Density-matrix conditions for a C₁₀H₁₀ non-Kekulé diradical with one pentagon in the Pariser–Parr–Pople model

The molecule is C₁₀H₁₀, with the SMILES [CH2]C(=C)C1=C([CH2])C=CC1=C. Its 10 carbons, numbered in that order, have one π orbital each, and the 10 bonds are 1–2–3, 4–5–6, 7–8–9–10, 2–4, 4–9 and 5–7. The Hamiltonian is H = −t Σ hᵢⱼ + U Σ nᵢ↑nᵢ↓ + Σ Vᵢⱼ(nᵢ − 1)(nⱼ − 1), where hᵢⱼ = Σσ (c†ᵢσ cⱼσ + h.c.) hops along a bond. Here t = 2.4 eV and U = 11.26 eV. The geometry is idealized as flat, with bonds of 1.4 Å, regular rings, radial bonds from the rings and 120° angles in the chains; 1–2–4–5 is trans. The last sum has each pair of atoms once. At r Å apart, Vᵢⱼ is Ohno's form U/√(1 + (Ur/14.4)²) rounded to 0.01 eV, which at the shortest distances gives 7.59 eV at 1.40 Å, 5.54 eV at 2.265 Å and 5.25 eV at 2.425 Å.

We bound E₀, the lowest energy of this finite lattice model with 10 π electrons and any spin, by minimizing ⟨H⟩ under conditions that every two-electron density matrix obeys. The dual solutions are verified in interval arithmetic.

Bounds are rounded outwards (lower ones down, upper ones up). Gaps, gains and their percentages come from the printed numbers.

The Hückel levels are −5.644, −3.727, −2.993, −1.546, 0 (twice), 1.068, 3.260, 4.325 and 5.257 eV, so 10 free electrons leave an open shell, with two in the two orbitals at 0 eV. The best determinant found, with Sᶻ = 1, gives E₀ ≤ −18.595 eV and a Lanczos vector of spin 1 over 63,504 determinants gives E₀ ≤ −19.805 eV, a correlation energy of 1.210 eV.

Averaged over spin rotations and the symmetry (1↔3, 5↔9, 6↔10, 7↔8), the one- and two-electron density matrices have 1358 distinct entries, which fix ⟨H⟩ and are tied by ⟨Σnᵢ⟩ = 10 and ⟨c†c(Σnᵢ − 10)⟩ = 0. Condition D asks for ⟨A†A⟩ ≥ 0 for every combination A of products cc, which gives blocks of 55 singlet and 45 triplet pairs. Alone, it lets all 45 electron pairs take the ground state of two electrons with the one-body terms divided by 9, after the products of charges are expanded. That energy is at least −7.3732 eV for a singlet and −7.3726 eV for a triplet, so E₀ ≥ 228.58 + 45×(−7.3732) = −103.2140 eV. This puts 5.11 electrons in one orbital.

Q does the same for c†c†, and G for c†c less a constant, with 100 charge and 100 spin operators. T1 and T2 ask for ⟨A†A + AA†⟩ ≥ 0 with A made of ccc or of c†cc, in which three-electron terms cancel. Here their terms lie on at most two atoms or on one of the 14 connected triples. Symmetry splits the blocks further.

conditions | largest block | seconds | E₀ ≥ | gap/correlation energy
DQ | 31 | 2.2 | −55.241 | 2929%
DG | 52 | 9.0 | −20.353 | 45%
DQG | 52 | 10 | −20.290 | 40%
DQG + T1 | 60 | 13 | −20.211 | 34%
DQG + T2 terms within a bond | 52 | 10 | −20.290 | 40%
DQG + T2 terms on any two atoms | 144 | 14 | −20.186 | 31%
DQG + T1 + T2 | 186 | 27 | −20.122 | 26%

The optima found violate the missing conditions by these lowest eigenvalues, for A with a unit vector of coefficients over distinct products of spin orbitals.

optimum | Q (singlet, triplet) | G (charge, spin) | T1 (spin ½, 3/2) | T2 (spin ½, 3/2)
D | −3.9, −3.9 | −20, −20 | −3.9, −1.5 | −14, −14
DQ | imposed | −4.0, −1.2 | −0.50, −0.50 | −3.9, −1.3
DG | −0.052, −0.011 | imposed | −0.035, −0.013 | −0.046, −0.016
DQG | imposed | imposed | −0.0082, −0.012 | −0.018, −0.013
DQG + T1 | imposed | imposed | imposed | −0.012, −0.010

A most violated T2 operator at the DQG optimum has 6.9%, 92.9% and 0.2% of its weight on one, two and three atoms. Of the 0.168 eV that T1 and T2 gain together, T1 alone brings 47% and T2 within bonds 0%. Taking one block out of DQG lowers its unrounded bound (in eV) by 28.026 for G's charge block, 0.343 for G's spin block, 0.059 for D's singlets, 0.047 for Q's singlets, 0.014 for D's triplets and 0.010 for Q's triplets. Some of the uncertified optimal moments compare with the symmetry-averaged trial state's as follows.

moment | DQ | DQG | all five | trial state
⟨n₁⟩ | 1.000 | 1.003 | 1.003 | 1.006
⟨n₂⟩ | 1.000 | 0.992 | 0.994 | 0.994
⟨n₄⟩ | 1.000 | 1.034 | 1.026 | 1.031
⟨n₅⟩ | 1.000 | 0.995 | 0.998 | 0.995
⟨n₆⟩ | 1.000 | 0.970 | 0.970 | 0.969
⟨n₁↑n₁↓⟩ | 0.000 | 0.097 | 0.102 | 0.106
⟨n₂↑n₂↓⟩ | 0.000 | 0.189 | 0.198 | 0.201
⟨n₄↑n₄↓⟩ | 0.000 | 0.178 | 0.185 | 0.191
⟨n₅↑n₅↓⟩ | 0.000 | 0.181 | 0.196 | 0.198
⟨n₆↑n₆↓⟩ | 0.000 | 0.110 | 0.115 | 0.122
⟨h₁₂⟩ | 0.000 | 1.175 | 1.168 | 1.183
⟨h₂₄⟩ | 0.000 | 0.829 | 0.858 | 0.819
⟨h₄₅⟩ | 0.000 | 0.902 | 0.908 | 0.884
⟨h₅₆⟩ | 0.000 | 1.403 | 1.406 | 1.455
⟨h₅₇⟩ | 0.000 | 0.748 | 0.750 | 0.713
⟨S₁·S₂⟩ | 0.000 | −0.268 | −0.244 | −0.239
⟨S₂·S₄⟩ | 0.000 | −0.140 | −0.133 | −0.114
⟨S₄·S₅⟩ | 0.000 | −0.155 | −0.142 | −0.125
⟨S₅·S₆⟩ | 0.000 | −0.339 | −0.326 | −0.330
natural occupation 4 | 1.000 | 1.862 | 1.861 | 1.882
natural occupation 5 | 1.000 | 0.995 | 0.997 | 1.000
natural occupation 6 | 1.000 | 0.992 | 0.982 | 0.994
natural occupation 7 | 1.000 | 0.178 | 0.189 | 0.152

As the electron number N varies, the first three rungs give these lower bounds.

N | best determinant | trial spin | E₀ ≤ | DQ | DG | DQG | last gap/correlation energy
8 | −17.918 | 0 | −19.137 | −38.352 | −19.776 | −19.606 | 38%
9 | −20.910 | 1/2 | −22.100 | −51.490 | −22.774 | −22.684 | 49%
10 | −18.595 | 1 | −19.805 | −55.241 | −20.353 | −20.290 | 40%
11 | −9.727 | 1/2 | −10.896 | −40.245 | −11.972 | −11.524 | 54%
12 | 4.180 | 1 | 3.371 | −15.732 | 1.930 | 2.740 | 78%